Seven pairs in 14 random-matrix levels, with constant pairing

A grain has 14 twofold levels at ε₁, …, ε₁₄ = 0, 0.4, 2.9, 3.4, 3.9, 4.5, 5.7, 6.8, 7.4, 10.3, 11.4, 11.6, 12.4, 13. With b_i† creating a pair in level i and n_i = b_i†b_i = 0 or 1, H = Σ 2ε_i n_i − Σ G_ij b_i†b_j, where G_ij = 0.5 for all i and j. Bound the lowest energy E of 14 electrons that are all paired (3,432 states).

Bounds are rounded outwards (lower ones down, upper ones up). Gaps come from the printed numbers.

The best single filling of seven levels gives E ≤ 41.6 − 3.5 = 38.1. Second-order perturbation theory lowers that by 0.5²/2.2 + 0.5²/3.4 + 0.5²/4.6 + 0.5²/5.8 + … (49 terms) ≈ 1.095, to 37.005, which the bounds below show to be over E. ⟨H⟩ is linear in the positive matrix P_ij = ⟨b_i†b_j⟩ of trace 7, and a single pair's energies are ≥ −1.46, 0.47, 4.62, 6.36, …, so E ≥ 7·(−1.46) = −10.22. Yang's cap of 7·8/14 = 4 on P's eigenvalues gives E ≥ 4·(−1.46) + 3·0.47 ≥ −4.43.

Projected BCS gives E ≤ 35.655 and diagonalization gives E ≤ 35.545, a gain of 2.555 on the single filling, and gaps are shares of that. Minimizing ⟨H⟩ under more and more conditions that every state obeys (⪰ 0 marks a Gram matrix) gives lower bounds:
(1) P ⪰ 0, ⟨n_i⟩ ≤ 1 and Σ⟨n_i⟩ = 7 (105 moments, 40 ms): E ≥ 8.646, gap 1053%. This optimum has |P(1,2)| = 1.00, above √((1 − ⟨n₁⟩)(1 − ⟨n₂⟩)) = √((1 − 1.00)(1 − 1.00)), which (2) forbids.
(2) Holes, ⟨b_i b_j†⟩ ⪰ 0 (105 moments, 40 ms): E ≥ 34.096, gap 57%.
(3) Positive density matrices for all 91 sets of two levels (196 moments, 0.3 s): E ≥ 34.096, no gain to these digits.
(4) ⟨n_i n_j⟩ ⪰ 0 and Σ_j ⟨n_i n_j⟩ = 7⟨n_i⟩ (196 moments, 0.3 s): E ≥ 35.388, gap 6.1%.
(5) The 28 matrices ⟨m b_i†b_j + (1 − m) b_j b_i†⟩ ⪰ 0, with m = n_k or 1 − n_k and i, j ≠ k (196 moments, 0.4 s): E ≥ 35.388, no gain to these digits.
(6) Both halves of (5) separately, with Σ_(k≠i,j) ⟨n_k b_i†b_j⟩ = 6 P_ij for i ≠ j (1,288 moments, 2 s): E ≥ 35.409, gap 5.3%.
At (5), dropping (2) gives 35.327, (3) gives 34.242 and (4) gives 34.916.

Some of the moments at some of these optima (uncertified), beside the trial states':
optimum | (1) | (2) | (4) | (6) | projected BCS | diagonalization
⟨n₁⟩ | 1.00 | 0.95 | 0.98 | 0.98 | 0.98 | 0.98
⟨n₄⟩ | 1.00 | 0.84 | 0.93 | 0.93 | 0.93 | 0.93
⟨n₅⟩ | 1.00 | 0.79 | 0.91 | 0.91 | 0.92 | 0.92
⟨n₆⟩ | 0.93 | 0.69 | 0.88 | 0.88 | 0.89 | 0.89
⟨n₇⟩ | 0.40 | 0.50 | 0.73 | 0.73 | 0.75 | 0.74
⟨n₈⟩ | 0.23 | 0.50 | 0.29 | 0.29 | 0.28 | 0.28
⟨n₉⟩ | 0.18 | 0.50 | 0.19 | 0.19 | 0.18 | 0.18
⟨n₁₀⟩ | 0.07 | 0.14 | 0.05 | 0.05 | 0.04 | 0.05
⟨n₁₁⟩ | 0.06 | 0.09 | 0.03 | 0.03 | 0.03 | 0.03
⟨n₁₄⟩ | 0.04 | 0.05 | 0.02 | 0.02 | 0.02 | 0.02
P(7,1) | 0.63 | 0.14 | 0.07 | 0.07 | 0.07 | 0.06
P(7,6) | 0.61 | 0.39 | 0.14 | 0.14 | 0.15 | 0.15
P(7,8) | 0.30 | 0.50 | 0.35 | 0.34 | 0.28 | 0.30
P(7,9) | 0.26 | 0.50 | 0.27 | 0.26 | 0.24 | 0.25
P(7,14) | 0.13 | 0.15 | 0.08 | 0.08 | 0.09 | 0.08
P's top eigenvalue | 7.00 | 3.07 | 1.83 | 1.83 | 1.77 | 1.78

So E is 35.409 to 35.545, with the lower bound from step (6), whose own certificate isn't printed. Other sectors are bounded by separate runs of step (6) and of the trial states. With levels 7 and 8 blocked by single electrons (energy 5.7 + 6.8) and six pairs in the rest, the total is 38.744 to 38.763. Breaking that pair changes the energy by 3.199 to 3.354, against 1.1 without interaction. With levels 6 and 8 blocked by single electrons (energy 4.5 + 6.8) and six pairs in the rest, the total is 39.806 to 39.834. Breaking that pair changes the energy by 4.261 to 4.425, against 2.3 without interaction.